Casimir bounds for a Heisenberg magnet in a field on an infinite ladder with crossed diagonals

Site i has spin sᵢ and spin vector Sᵢ (ħ = 1). H is the sum of h over all shifts of the site numbers by multiples of 2. Enclose the ground-state energy per cell, e₀, for
  (a) h = 4S₁·S₂ + 3S₁·S₃ + S₁·S₄ + S₂·S₃ + 3S₂·S₄ − 35(S₁ᶻ + S₂ᶻ), with all spins 5/2
  (b) h = 2S₁·S₂ + 2S₁·S₃ + S₁·S₄ + S₂·S₃ + 2S₂·S₄ − 4(S₁ᶻ + S₂ᶻ), with all spins 1/2

Bounds are rounded outwards (lower ones down, upper ones up). Percentages come from the rounded numbers as printed.

(a) Giving each term its own lowest eigenvalue, e₀ ≥ −280. Larger blocks can do better, and the addition of angular momenta solves some of them. Translates of a term count as the same term.

Two groups of sites whose spins add up to p and q have, at total spin S, a scalar product of at least [S(S+1) − p(p+1) − q(q+1)]/2. When a block's field μ equals one of its allowed values of S, S(S+1)/2 − μS is least there. Allowing single bonds to take shares of the field, write h as the sum of the left sides in
  3[S₃·S₁ − 3(S₁ + S₃)ᶻ] ≥ 3[(12 − 2·(35/4))/2 − 9] = −141/4
  S₃·S₂ − 2(S₂ + S₃)ᶻ ≥ (6 − 2·(35/4))/2 − 4 = −39/4
  4[S₁·S₂ − 3(S₁ + S₂)ᶻ] ≥ 4[(12 − 2·(35/4))/2 − 9] = −47
  S₁·S₄ − 3(S₁ + S₄)ᶻ ≥ (12 − 2·(35/4))/2 − 9 = −47/4
  3[S₄·S₂ − 3(S₂ + S₄)ᶻ] ≥ −141/4
The shared terms add up: −3·6 − 1·2 − 4·3 − 1·3 = −35 for S₁ᶻ; −1·2 − 4·3 − 1·3 − 3·6 = −35 for S₂ᶻ. So e₀ ≥ −139. Allowing stars (a site with some of its neighbours) gains nothing.

Over all pairs of a group with total spin S, Σ Sᵢ·Sⱼ = [S(S+1) − Σ sᵢ(sᵢ+1)]/2. Allowing fully connected groups, write h as the sum of the left sides in
  −S₁·S₄ ≥ −25/4
  −S₂·S₃ ≥ −25/4
  (1/2)[S₃·S₁ − 3(S₁ + S₃)ᶻ] ≥ (1/2)[(12 − 2·(35/4))/2 − 9] = −47/8
  (1/2)[S₃·S₁ − 4(S₁ + S₃)ᶻ] ≥ (1/2)[(20 − 2·(35/4))/2 − 16] = −59/8
  (1/2)[S₄·S₂ − 3(S₂ + S₄)ᶻ] ≥ −47/8
  (1/2)[S₄·S₂ − 4(S₂ + S₄)ᶻ] ≥ −59/8
  2[S₁·S₂ + S₁·S₃ + S₁·S₄ + S₂·S₃ + S₂·S₄ + S₃·S₄ − 7(S₁ + S₂ + S₃ + S₄)ᶻ] ≥ 2[(56 − 4·(35/4))/2 − 49] = −77
Here −1 + 2 = 1 for S₁·S₄, S₂·S₃; 1/2 + 1/2 + 2 = 3 for S₁·S₃, S₂·S₄; −(1/2)·6 − (1/2)·8 − 2·14 = −35 for S₁ᶻ, S₂ᶻ; 2·2 = 4 for S₁·S₂. So e₀ ≥ −116. Allowing bipartite blocks (two groups with every bond between them) gains nothing.

For an upper bound, take the state, repeated every four sites, with
  S₁ + S₄ (spin 5) and S₂ coupled to spin 11/2 up, with scalar product −3/2 and ⟨S₁ᶻ⟩ = ⟨S₄ᶻ⟩ = 57/26, ⟨S₂ᶻ⟩ = 29/26
  S₃ᶻ = 5/2
In a group of sites at its largest spin p, Sᵢ acts as sᵢ/p times the group's spin, and an inner bond gives sᵢsⱼ. The moments follow from a rule: if spins p and q are coupled to total spin S with Sᶻ = S, the first has the mean z component [S(S+1) + p(p+1) − q(q+1)]/(2S + 2). A bond between separate factors of the state gives ⟨Sᵢᶻ⟩⟨Sⱼᶻ⟩. Two cells give e₀ ≤ [4·(−3/4) + 3·(57/26)·(5/2) + 25/4 + (29/26)·(5/2) + 3·(−3/4) + 4·(5/2)·(57/26) + 3·(5/2)·(57/26) + (5/2)·(29/26) + (57/26)·(57/26) + 3·(57/26)·(29/26) − 35·8]/2 ≤ −103.2366.

Hence −116 ≤ e₀ ≤ −103.2366, a gap of 12% of the trial energy's depth below the spectrum's mean (at 0).

(b) Term by term, e₀ ≥ −10.

If the spins of two groups of sites add up to p ≥ q, the scalar product of their spin vectors is at least −q(p + 1). Allowing single bonds to take shares of the field, write h as the sum of the left sides in
  2S₃·S₁ ≥ −2·(1/2)·(3/2) = −3/2
  S₃·S₂ − (S₂ + S₃)ᶻ ≥ (2 − 2·(3/4))/2 − 1 = −3/4
  2[S₁·S₂ − (S₁ + S₂)ᶻ] ≥ 2[(2 − 2·(3/4))/2 − 1] = −3/2
  S₁·S₄ − (S₁ + S₄)ᶻ ≥ −3/4
  2S₄·S₂ ≥ −3/2
Here −1 − 2 − 1 = −4 for S₁ᶻ, S₂ᶻ. So e₀ ≥ −6.

Allowing stars, write h as the sum of the left sides in
  (6/5)[S₃·S₁ − (S₁ + S₃)ᶻ] ≥ (6/5)[(2 − 2·(3/4))/2 − 1] = −9/10
  (1/5)[S₃·S₂ − (S₂ + S₃)ᶻ] ≥ (1/5)[(2 − 2·(3/4))/2 − 1] = −3/20
  (6/5)[S₁·S₂ − (S₁ + S₂)ᶻ] ≥ −9/10
  (1/5)[S₁·S₄ − (S₁ + S₄)ᶻ] ≥ −3/20
  (6/5)[S₄·S₂ − (S₂ + S₄)ᶻ] ≥ −9/10
  (2/5)S₃·(S₁ + S₂ + S₄ + S₅ + S₆) ≥ −(2/5)·(1/2)·(7/2) = −7/10
  (2/5)S₄·(S₁ + S₂ + S₃ + S₅ + S₆) ≥ −7/10
Here 6/5 + (2/5)·2 = 2 for S₁·S₃, S₂·S₄; −(6/5)·2 − 1/5 − 6/5 − 1/5 = −4 for S₁ᶻ; 1/5 + 2/5 + 2/5 = 1 for S₂·S₃, S₁·S₄; −1/5 − 6/5 − 1/5 − (6/5)·2 = −4 for S₂ᶻ; 6/5 + 2/5 + 2/5 = 2 for S₁·S₂. So e₀ ≥ −22/5 = −4.4.

Allowing fully connected groups, write h as the sum of the left sides in
  S₃·S₁ − (S₁ + S₃)ᶻ ≥ −3/4
  S₄·S₂ − (S₂ + S₄)ᶻ ≥ −3/4
  S₁·S₂ + S₁·S₃ + S₁·S₄ + S₂·S₃ + S₂·S₄ + S₃·S₄ − (S₁ + S₂ + S₃ + S₄)ᶻ ≥ (2 − 4·(3/4))/2 − 1 = −3/2
Here 1 + 1 = 2 for S₁·S₃, S₂·S₄; −1·2 − 1·2 = −4 for S₁ᶻ, S₂ᶻ; 1·2 = 2 for S₁·S₂. So e₀ ≥ −3. Allowing bipartite blocks gains nothing.

For an upper bound, take the state, repeated every four sites, with
  S₁ + S₄ (spin 1) and S₂ + S₃ (spin 1) coupled to spin 1 up, with scalar product −1 and ⟨S₁ᶻ⟩ = ⟨S₂ᶻ⟩ = ⟨S₃ᶻ⟩ = ⟨S₄ᶻ⟩ = 1/4
Two cells give e₀ ≤ [2·(−1/4) + 2·(−1/4) + 1/4 + 1/4 + 2·(−1/4) + 2·(−1/4) + 2·(1/4)·(1/4) + (1/4)·(1/4) + (1/4)·(1/4) + 2·(1/4)·(1/4) − 4]/2 = −41/16 = −2.5625.

Hence −3 ≤ e₀ ≤ −2.5625, a gap of 17% of the trial energy's depth below the spectrum's mean (at 0). A ring of 12 sites gives −2.726 (uncertified).